A moment bootstrap for the extended Hubbard model on the chain at n = 1/5

Spin-½ electrons move on an infinite one-dimensional lattice. The bonds are j–(j+1). Each site has two bonds.

  H = Σ_bonds [−t T_ij + V n_i n_j] + Σ_sites U d_i,

with T_ij = Σ_σ (c†_iσ c_jσ + h.c.), n_i = n_i↑ + n_i↓ and d_i = n_i↑ n_i↓. Here t = 1, V = 0.5 and U = 6. There are n = 1/5 electrons per site, and e is the ground-state energy per site. Which families of operators raise the lower bound on e most?

Bounds on e are rounded outwards (lower ones down, upper ones up), and a tiny safety margin can shift even round values. Gaps and percentages come from the rounded bounds.

For any operators O_a, the matrix ⟨O_a† O_b⟩ is positive semidefinite. The expectation values (moments) of a ground state averaged over the symmetries of H obey this. So the least energy of all symmetric moments that do, and that have the given density, is a lower bound, which a sum of squares certifies. The equation of motion
  [c_1↑, H] = −[c_0↑ + c_2↑] + 6 n_1↓ c_1↑ + 0.5 [n_0 + n_2] c_1↑
suggests which O to try.

Positive density matrices on single bonds, kept throughout, give e ≥ −0.40001. At that optimum the amplitudes g = ⟨c†_i↑ c_j↑⟩ around a site have Σg² = 2 × 0.100² ≈ 0.020, within Pauli's limit ⟨n↑⟩(1 − ⟨n↑⟩) = 0.100 × 0.900 ≈ 0.090. Operators are taken from windows: those of radius 0 to 9, counted in bonds, around the sites 0 1 2 3 4 5 hold 6, 8, 10, 12, …, 22 and 24 sites. Taking as O every c_i and c†_i in the largest window gives −0.39434. That optimum has Σg² = 2 × 0.0986² ≈ 0.019. The site is empty, spin up, spin down or doubly occupied with probabilities 0.800, 0.100, 0.100 and 0, for which Cauchy–Schwarz allows 0.100(√0.800 + √0)² ≈ 0.080. Adding b_iσ = (2n_i,−σ − 1)c_iσ gives −0.39285. With windows of radius 0, 1, 2, 3, 5, 8 and 9 this bound is −0.40001, −0.40001, −0.39743, −0.39500, −0.39395, −0.39298 and −0.39285.

Upper bounds come from trial states. Uncorrelated sites, filled at random so as to minimize just the on-site terms, have energy 0.02. A Hartree–Fock state (local spins up to 0.10, a net spin of 0.10 per site) gives e ≤ −0.37169. Matrix-product states of bond dimension 16, 40 and 100 give e ≤ −0.37451, −0.37475 and −0.37479. A gap is the distance from a lower bound to −0.37479, relative to the energy 0.02 + 0.37479 = 0.39479 gained over the uncorrelated sites.

Each round now tries every remaining family and keeps the best. One-site operators fill the window of radius 7, and the others that of radius 6, which has 17 bonds. Here a pair i, j is a bond; a triple i, j, k is any three connected sites; l is two bonds from i; ñ_i = n_i − 1; S is the spin. Adjoints and all spin components are included. The 4-site ρ is the density matrix of the sites 0 1 2 3. A ground state also has ⟨[H, O]⟩ = 0, which is tried for number-conserving O of low degree whose equation needs no new moments. Trials above a size limit were skipped. Each entry is the rise of the rounded lower bound, in percent of the distance 0.01806 from −0.39285 to the upper bound, and 0 stands for anything under 0.05.
family | new moments at first | round 1 | round 2 | round 3 | round 4 | round 5
{n_i, n_i², S_i, c†_i c_j} | 186 | 0 | 1.4 | 1.3 | 12.6 | kept
{c_i c_i, c_i c_j} | 67 | 0 | 0 | 0 | 0.1 | 0
ñ_i c_j | 125 | 9.9 | 1.6 | 1.3 | 1.3 | 0.4
S_i c_j | 170 | 22.7 | kept | kept | kept | kept
c†_i c_j c_j | 125 | 0 | 0.1 | 0.1 | 0.3 | 0.1
{c†_i b_j, b†_i b_j} | 371 | 0 | 0 | 0 | 0.1 | not tried
S_i b_j | 170 | 22.6 | 0 | 0.3 | 0.2 | 0.1
c†_i c_j c_k | 615 | 13.7 | 24.5 | not tried | not tried | not tried
ñ_i ñ_j c_k | 235 | 0 | 0 | 0 | 1.4 | 0.5
c_i c_l | 32 | 0 | 0 | 0 | 0.1 | 0
S_i c_l | 164 | 12.6 | 25.0 | kept | kept | kept
S_i S_l | 46 | 0 | 0 | 0 | 0.1 | 0
4-site ρ | 456 | 0 | 0.8 | 4.7 | kept | kept
⟨[H, O]⟩ = 0 | 0 | no equations | no equations | no equations | 0.1 | 0.2
Once 4-site ρ is in, the gain from {n_i, n_i², S_i, c†_i c_j} grows from 1.3% to 12.6%. Most of what S_i b_j offered in round 1 is also supplied by S_i c_j. Most of what ñ_i c_j offered in round 1 is also supplied by S_i c_j.

In the ladder each row adds to those above it. The last columns are some uncertified means at one optimum. Sums and limits use their unrounded values.
added | moments | largest matrix | seconds for this solve alone | lower bound | gap | T_ij | n_i n_j | Σg² | its Cauchy–Schwarz limit
bonds only | 10 | 4 | <0.1 | −0.40001 | 6.4% | 0.400 | 0.000 | 0.020 | 0.080
c_i | 32 | 24 | <0.1 | −0.39434 | 5.0% | 0.394 | 0.000 | 0.019 | 0.080
b_i | 76 | 48 | <0.1 | −0.39285 | 4.6% | 0.393 | 0.00002 | 0.019 | 0.080
S_i c_j | 246 | 82 | 0.4 | −0.38875 | 3.5% | 0.389 | 0.0002 | 0.019 | 0.081
S_i c_l | 521 | 114 | 2 | −0.38423 | 2.4% | 0.385 | 0.001 | 0.019 | 0.081
4-site ρ | 946 | 114 | 3 | −0.38338 | 2.2% | 0.385 | 0.002 | 0.019 | 0.082
{n_i, n_i², S_i, c†_i c_j} | 1110 | 114 | 4 | −0.38110 | 1.6% | 0.384 | 0.004 | 0.018 | 0.083
ñ_i ñ_j c_k | 1470 | 162 | 11 | −0.38101 | 1.6% | 0.384 | 0.003 | 0.018 | 0.082

From the bound −0.38101 after round 5, leaving out 4-site ρ costs 0.00292; {n_i, n_i², S_i, c†_i c_j} costs 0.00212; b_i costs 0.00104; S_i c_l costs 0.00094; S_i c_j costs 0.00040; c_i costs 0.00020; ñ_i ñ_j c_k costs 0.00009.

The gap 0.00622 of the best bound splits among the terms of H by the difference of their uncertified means:
term | coefficient per site | mean in the bound | in the best trial state | part of the gap
d_i | 6 | 0.00021 | 0.00038 | 0.0010
T_ij | −1 | 0.38400 | 0.37980 | 0.0042
n_i n_j | 0.5 | 0.00347 | 0.00548 | 0.0010

Result: −0.38101 ≤ e ≤ −0.37479, a gap of 1.6%.